Two coupled potential curves

(a) A particle on the line with two internal states has H = −d²/dx² + [[V₁, C], [C, V₂]] (ħ²/2m = 1), with V₁ = 4x², V₂ = 4x² − x + 4 and C = x. Enclose its lowest energy E₀.
(b) As in (a), with V₂ = 4x² − 4x + 4.
(c) As in (a), with V₂ = 4x² − 6x + 4.

Bounds are rounded outwards (lower ones down, upper ones up). Gaps and percentages come from the rounded numbers as printed.

(a) Each channel obeys −d²/dx² ≥ W′ − W² with a W of its own. So with Uᵢ = Vᵢ + Wᵢ′ − Wᵢ², H ≥ E if U₁ > E and (U₁ − E)(U₂ − E) ≥ C² everywhere.

Take W₁ = 19x/10 and W₂ = 2x − 1/4, and E = 15/8. Then
  U₁ − E = 39x²/100 + 1/40
  U₂ − E = 65/16
  (U₁ − E)(U₂ − E) − C² = 187x²/320 + 13/128
so E₀ ≥ 15/8 = 1.875.

Upper bound. Put exp(−a(x − bᵢ)²/2) in channel i, with overlap exp(−a(b₁ − b₂)²/4). For a = 2, b₁ = 0 and b₂ = 1, the channels' energies are 1 + 1 = 2 and 1 + 1 + 7 = 9, and their coupling is e^(−1/2)/2. So E₀ ≤ 11/2 − √((7/2)² + 1/(4e)) < 1.987.

So 1.875 ≤ E₀ ≤ 1.987, a gap of 5.7% of the height above the lower adiabatic curve's minimum (1.97). Numerically (uncertified) E₀ ≈ 1.9682. On the same scale the lower bound misses it by 4.7%, and the upper by 0.95%.

(b) Take W₁ = W₂ = 5x/3, and E = 3/2. Then
  U₁ − E = 11x²/9 + 1/6
  U₂ − E = 11x²/9 − 4x + 25/6
  (U₁ − E)(U₂ − E) − C² = 121x⁴/81 − 44x³/9 + 116x²/27 − 2x/3 + 25/36 = (121/81)x²(x − 18/11)² + (8/27)(x − 9/8)² + 23/72
so E₀ ≥ 3/2 = 1.5.

Take W₁ = 19x/10 and W₂ = 2x − 1, and E = 15/8. Then
  U₁ − E = 39x²/100 + 1/40
  U₂ − E = 25/8
  (U₁ − E)(U₂ − E) − C² = 7x²/32 + 5/64
so E₀ ≥ 15/8 = 1.875.

For a = 2, b₁ = 0 and b₂ = 1, the channels' energies are 1 + 1 = 2 and 1 + 1 + 4 = 6, and their coupling is e^(−1/2)/2. So E₀ ≤ 4 − √(2² + 1/(4e)) < 1.978.

So 1.875 ≤ E₀ ≤ 1.978, a gap of 5.3% of the height above the lower adiabatic curve's minimum (1.96). Numerically (uncertified) E₀ ≈ 1.9598. On the same scale the lower bounds 1.500 and 1.875 miss it by 23% and 4.3%, and the upper by 0.93%.

(c) Take W₁ = W₂ = 3x/2 − 1/4, and E = 1. Then
  U₁ − E = 7x²/4 + 3x/4 + 7/16 = (7/4)(x + 3/14)² + 5/14
  U₂ − E = 7x²/4 − 21x/4 + 71/16
  (U₁ − E)(U₂ − E) − C² = 49x⁴/16 − 63x³/8 + 115x²/32 + 33x/32 + 497/256 = (x − 3/2)²[(49/16)(x + 3/14)² + 1/2] + 1/2
so E₀ ≥ 1.

Take W₁ = 11x/6 and W₂ = 2x − 3/2, and E = 9/5. Then
  U₁ − E = 23x²/36 + 1/30
  U₂ − E = 39/20
  (U₁ − E)(U₂ − E) − C² = 59x²/240 + 13/200
so E₀ ≥ 9/5 = 1.8.

For a = 2, b₁ = 0 and b₂ = 1, the channels' energies are 1 + 1 = 2 and 1 + 1 + 2 = 4, and their coupling is e^(−1/2)/2. So E₀ ≤ 3 − √(1² + 1/(4e)) < 1.956.

So 1.800 ≤ E₀ ≤ 1.956, a gap of 8.0% of the height above the lower adiabatic curve's minimum (1.94). Numerically (uncertified) E₀ ≈ 1.9352. On the same scale the lower bounds 1.000 and 1.800 miss it by 48% and 7.0%, and the upper by 1.1%.